⁹⁵Pd in the p1/2–g9/2 shell model with pairing and quadrupole forces

⁹⁵Pd is modelled as eight protons and eleven neutrons outside an inert ⁷⁶Sr core, in the finite basis of the orbits 1p1/2 and 0g9/2 at ε = 0 and 0.9 MeV. They interact only through isovector pairing of time-reversed states, with G = 0.25 MeV (so that a J = 0 pair in one orbit gains (j + ½)G), and the force −0.025 MeV·(r₁r₂/b²)² P₂(cos θ₁₂) between distinct nucleons, for oscillator orbitals of length b. Bound the ground-state energy E, the lowest of 438 levels.

After allowing for any numerical error, bounds are rounded outwards (lower ones down, upper ones up). Gaps come from the printed numbers.

Diagonal elements of the interaction V, in MeV:
p1/2–p1/2, J = 0, 1: −0.25, 0
p1/2–g9/2, J = 4, 5: 0, 0 (T = 0) and 0, 0 (T = 1)
g9/2–g9/2, J = 0…9: −1.43, −0.16, −0.12, −0.06, −0.003, 0.05, 0.09, 0.09, 0.03, −0.10
Between J = 0 pairs in p1/2, g9/2, V ≈ [−0.25, −0.56; −0.56, −1.43].

Average over all determinants of protons (p1/2)² (g9/2)⁶, neutrons (p1/2)² (g9/2)⁹. Pair counts times means of the unrounded V, isospin 0 then 1, are 3·0 + 3·(−0.2500) for p1/2–p1/2 and 29.7·(−0.0167) + 75.3·(−0.0074) for g9/2–g9/2, with a mean of 0 for the other 60 pairs. With Σε = 13.5, this centroid gives E ≤ 11.70.

H is the sum over 171 pairs of V + (ε₁ + ε₂)/18, whose lowest eigenvalues, with their (J, T), are at least −1.571 (0⁺, 1), −0.062 (1⁺, 0), −0.020 (2⁺, 1) and −0.014 (0⁺, 1). So E ≥ 171·(−1.571) ≥ −268.65. By Sasaki's bound one pair state holds at most (19 − 1)/2 = 9 pairs, so filling the multiplets gives E ≥ 27·(−1.571) + 27·(−0.062) + 117·(−0.020) ≥ −46.44.

Minimizing ⟨H⟩ over two-body density matrices that obey necessary conditions gives a lower bound. Coupled to good angular momentum, the matrix has 18 entries, with ⟨T²⟩ ≥ 15/4. D, Q and G require ⟨O†O⟩ ≥ 0 for O = aa, a†a† and a†a, and T1 and T2 require ⟨O†O + OO†⟩ ≥ 0 for a†a†a† and a†a†a, in blocks labelled by the rank, parity and isospin of O. Where a row's optimum clearly violates a block not yet imposed, one is named. The last row gives up isospin averaging, to fix exactly Z = 8 valence protons.
conditions | blocks, largest size | E ≥ | gap | violated eigenvalue | time
D | 14, 2 | −268.49 | 11336% | G(1⁺, 0): −14 | 20 ms
DQ | 28, 2 | −4.20 | 549% | G(1⁺, 0): −0.69 | 30 ms
DG | 38, 2 | 7.26 | 81% | Q(7⁺, 0): −0.13 | 40 ms
DQG | 52, 2 | 8.06 | 49% | T2(11/2⁺, 1/2): −0.035 | 30 ms
+T1 | 93, 5 | 8.06 | 49% | T2(11/2⁺, 1/2): −0.035 | 0.1 s
+T2 | 140, 16 | 8.33 | 38% | – | 0.2 s
+sharp Z | 156, 32 | 8.77 | 20% | – | 0.6 s
From above, Hartree–Fock (0.2 s) gives 10.79 and diagonalization in the better parity sector (221 states, 0.1 s) gives 9.25. So 8.77 ≤ E ≤ 9.25 MeV, with the lower bound from the +sharp Z row, whose own certificate isn't printed. Gaps to that upper bound are shares of 2.45 MeV, the trial state's gain below the centroid.

In the trial state, the DQG certificate's squares make up its gap of 1.19 MeV (G 73%, Q 27%). Of its 24 G blocks, these matter most. Listed, from unrounded values, are the lowest eigenvalue at the DQ optimum, the MeV lost if the block is dropped, its squares' value in the trial state, and the main transitions in its leading square.
block | eigenvalue | loss | value | transitions
(1⁺, 0) | −0.69 | 0.64 | 0.07 | 100% g9/2→g9/2
(9⁺, 0) | −0.69 | 0.43 | 0.32 | 100% g9/2→g9/2
(3⁺, 0) | −0.69 | 0.33 | 0.08 | 100% g9/2→g9/2
(7⁺, 0) | −0.69 | 0.22 | 0.13 | 100% g9/2→g9/2
(4⁻, 0) | −0.45 | 0.10 | 0.02 | 90% g9/2→p1/2, 10% p1/2→g9/2
(5⁻, 0) | −0.45 | 0.10 | 0.02 | 90% g9/2→p1/2, 10% p1/2→g9/2
(5⁺, 0) | −0.69 | 0.081 | 0.22 | 100% g9/2→g9/2

The orbits' occupations (uncertified), and the number of pairs in the fullest J = 0 isotriplet, with I the total spin:
optimum | p1/2 | g9/2 | pairs | ⟨I²⟩
DQ | 3.60 | 15.40 | 11.69 | −342.3
DQG | 3.88 | 15.12 | 3.87 | 0.0
+T1 | 3.88 | 15.12 | 3.87 | 0.0
+T2 | 3.86 | 15.14 | 3.82 | 0.6
Hartree–Fock | 4.00 | 15.00 | 3.00 | 40.8
diagonalization | 3.89 | 15.11 | 3.36 | 24.8

With ⟨H⟩ ≤ 9.25 added, the last rung proves that the lowest state has, on average, 3.20 to 4.00 nucleons in p1/2 and 14.99 to 15.80 in g9/2.